Random isotopes in a harmonic edge-centred diamond lattice: the zero-point energy

Atoms of mass 1 on the infinite edge-centred diamond lattice (a B site divides each bond of a diamond lattice of A sites) have one displacement x each. An A site (1/3 of all) has 4 neighbours, and a B site has 2 neighbours. A bond costs ½K(x_i − x_j)², with K = 1. Independently, with probability 3/4, each B atom has its mass multiplied by 2.
Bound the quantum ground-state energy per atom, e, with ħ = 1.

Bounds and ranges, including those in percent, are rounded outwards (lower ends down, upper ends up). Gaps and other percentages come from the printed bounds.

Let ξ = 1 or 1/2 be the factor on a B atom's inverse mass, so that ξ_k = ⟨ξᵏ⟩ = 5/8, 7/16, 11/32, 19/64. With D the force-constant matrix in mass-weighted coordinates, e = ½ tr √D per atom. This is 0.757788 to 0.757887 if every ξ = 1, and 0.629094 to 0.629173 if every ξ = 1/2. It is jointly concave in the ξ's and, as a trace norm, jointly convex in their square roots. By Jensen's inequality, the uniform crystal with ξ = 5/8 gives e ≤ 0.66560, and that with ξ = 0.6089 ≤ ⟨√ξ⟩² gives e ≥ 0.66102. With Φ the force constants, D has the spectrum of D′ = √Φ M⁻¹ √Φ, which is linear in the ξ's. Raising one ξ lowers D′^(−1/2), and with it the slope of e in any other, so e is also concave in the probability. Two pure domains thus give e ≥ 1/4 × 0.757788 + 3/4 × 0.629094 ≥ 0.66126.

At most μ₀ = 1 mode per atom can have ω > 0. The moments μ_k = tr Dᵏ per atom are sums over closed walks on the atoms. Staying has the weight 4/m on A and 2/m on B, and stepping along a bond −K/m. Using one B atom j times brings a factor ξ_j:
μ₁ = 4/3 + (4/3)ξ₁ = 13/6
μ₂ = 16/3 + (8/3)ξ₁ + (8/3)ξ₂ = 49/6
μ₃ = 64/3 + 16ξ₁ + 8ξ₂ + (16/3)ξ₃ = 110/3
μ₄ = 256/3 + (256/3)ξ₁ + 48ξ₂ + 8ξ₁² + (64/3)ξ₃ + (32/3)ξ₄ = 4159/24

Now 2e sums ω over the modes, and μ_k sums ω²ᵏ. By Hölder's inequality, e ≤ ½√(μ₀μ₁) ≤ 0.7360 and e ≥ ½√(μ₁³/μ₂) ≥ 0.5580. Polynomials that are nonnegative for ω ≥ 0 and have no odd power beyond ω, summed over the modes, do better:
(ω − 1)²(ω − 2)²(ω² + 6ω + 11) = ω⁶ − 12ω⁴ + 75ω² − 108ω + 44 ≥ 0, so 216e ≤ 44μ₀ + 75μ₁ − 12μ₂ + μ₃, or e ≤ 0.6721.
ω(ω − 1.5)²(ω − 2)²(244ω³ + 1708ω² + 4309ω + 4116) = 244ω⁸ − 3194ω⁶ + 16155.25ω⁴ − 47655ω² + 37044ω ≥ 0, so 74088e ≥ 47655μ₁ − 16155.25μ₂ + 3194μ₃ − 244μ₄, or e ≥ 0.6228.

Such polynomials with n double roots need the moments up to μ_2n, and the best roots are Gauss nodes. The moments are exact, from an expansion in the fluctuations of ξ with the listed number of terms.
n | μ_2n/μ_(2n−1) | terms | e ≥ | e ≤ | gap/upper bound | seconds from n − 1 to n
2 | 4.73 | 25 | 0.6402 | 0.6696 | 4.4% | 0.003
3 | 4.86 | 79 | 0.6503 | 0.6648 | 2.2% | 0.002
4 | 4.93 | 238 | 0.6567 | 0.6626 | 0.89% | 0.003
5 | 4.98 | 682 | 0.6584 | 0.6620 | 0.54% | 0.004
6 | 5.03 | 1933 | 0.66017 | 0.66169 | 0.23% | 0.009
8 | 5.12 | 15052 | 0.66089 | 0.66151 | 0.094% | 0.04
10 | 5.19 | 114216 | 0.66114 | 0.66145 | 0.047% | 0.3
12 | 5.24 | 859888 | 0.661266 | 0.661421 | 0.023% | 4
13 | 5.27 | 2350918 | 0.661291 | 0.661414 | 0.019% | 14
In all, 0.661291 ≤ e ≤ 0.661414.

The random mixture lies at most 0.023% above two pure domains. At other probabilities, with n = 12 or the domains for the lower bound:
probability | μ₁ | μ₂ | e ≥ | e ≤ | excess over domains
0.1 | 2.6 | 31/3 | 0.744936 | 0.745046 | at most 0.018%
0.25 | 2.5 | 59/6 | 0.725647 | 0.725773 | at most 0.022%
0.5 | 7/3 | 9 | 0.693470 | 0.693617 | at most 0.026%
0.9 | 31/15 | 23/3 | 0.641963 (domains) | 0.642085 | at most 0.019%